Casimir bounds for Fe₈ as a sulfide-bridged cube

All 8 sites are Fe³⁺ (s = 5/2). H = Σ J Sᵢ·Sⱼ over 12 bonds (model values, cm⁻¹):
J = 200 on 1–2, 1–4, 1–5, 2–3, 2–6, 3–4, 3–7, 4–8, 5–6, 5–8, 6–7, 7–8
Bound E₀, the lowest of its 1,679,616 energies, by splitting H into solvable pieces.

Bounds are rounded outwards (lower ones down, upper ones up). Gaps, the slack and its shares come from the printed numbers.

If H is a sum of pieces, E₀ is at least the sum of their lowest eigenvalues. S(A) sums the spins on the sites A, so S(A)² = Σ s(s+1) + 2Σ Sᵢ·Sⱼ. Two such spins of sizes a and b, coupled to c (written a ⊗ b → c), have S(A)·S(B) = [c(c+1) − a(a+1) − b(b+1)]/2. Images are under the 48 symmetries generated by (1 2)(3 4)(5 6)(7 8), (1 2)(3 5)(4 6)(7 8) and (1 4 3 2)(5 8 7 6).

Minimizing each bond, E₀ ≥ −12×200×(5/2)×(5/2 + 1) = −21000. That would need S₁·S(2,4,5) = −3×8.75 = −26.25, below its minimum −21.25.

A star is a site with some of its neighbours. A linear program shares the couplings among stars:
  100 S₁·S(2,4,5) ≥ −100×(5/2)×(15/2 + 1) = −2125 [8 images]
Pairs in several pieces get their full J: 2×100 = 200 on 1–2 (and pairs equivalent by symmetry). So E₀ ≥ −8×2125 = −17000. Bicliques such as S(1,3)·S(2,4) gain nothing.

Any state's mean energy bounds E₀ from above. A collinear state with 2, 4, 5, 7 down satisfies every bond and gives −12×1250 = −15000. In a coupled state Sᵢ acts as gᵢS(A) (projection theorem), with g = 1 at first. Joining A to B adds the energy K times the product S(A)·S(B), where K = Σ J gᵢgⱼ over the bonds between them:
  Align S(1,6,8) to 15/2: g = 1/3.
  Align S(2,4,7) to 15/2: g = 1/3.
  S(2,4,7) with S₃, 15/2 ⊗ 5/2 → 5: product (30 − 63.75 − 8.75)/2 = −21.25, K = 3×200×(1/3) = 200, energy −4250; g scales by (63.75 − 21.25)/30 = 17/12 and −5/12.
  S(2,3,4,7) with S₅, 5 ⊗ 5/2 → 15/2: product (63.75 − 30 − 8.75)/2 = 12.5, K = 0, energy 0; g scales by (30 + 12.5)/63.75 = 2/3 and 1/3.
  S(1,6,8) with S(2,3,4,5,7), 15/2 ⊗ 15/2 → 0: product (0 − 63.75 − 63.75)/2 = −63.75, K = 6×200×(17/54)×(1/3) + 3×200×(1/3)×(1/3) = 5200/27, energy −110500/9.
So E₀ ≤ −4250 − 110500/9 = −148750/9, with S = 0.

method | certified E₀ | relative gap to −16770
12 bonds | ≥ −21000 | 25%
+ 32 stars | ≥ −17000 | 1.4%
+ 6 bicliques | ≥ −17000 | 1.4%
+ mixtures of S(A)², S(B)², S(A)·S(B) (<0.1 s) | ≥ −17000 | 1.4%
SDP, ⟨O†O⟩ ≥ 0 for O linear in the spins (3 moments, <0.1 s) | ≥ −21001 | 25%
SDP, O quadratic (24 moments, <0.1 s) | ≥ −16785 | 0.089%
collinear | ≤ −15000 | 11%
coupled | ≤ −16527 | 1.4%
matrix-product state (80 multiplets kept, S = 0, 0.6 s) | ≤ −16770 | 0

Uncertified ⟨Sᵢ·Sⱼ⟩, averaged over images, in the matrix-product state (coupled state in brackets): −6.99 (−6.89) on 1–2. The last split's slack, −16770 + 17000 = 230, divides among its pieces by how far their means in that state (from unrounded correlations) exceed their minima:
piece | mean | minimum | share with images
100 S₁·S(2,4,5) | −2096.4 | −2125 | 99%
Rounding makes the shares total 99%.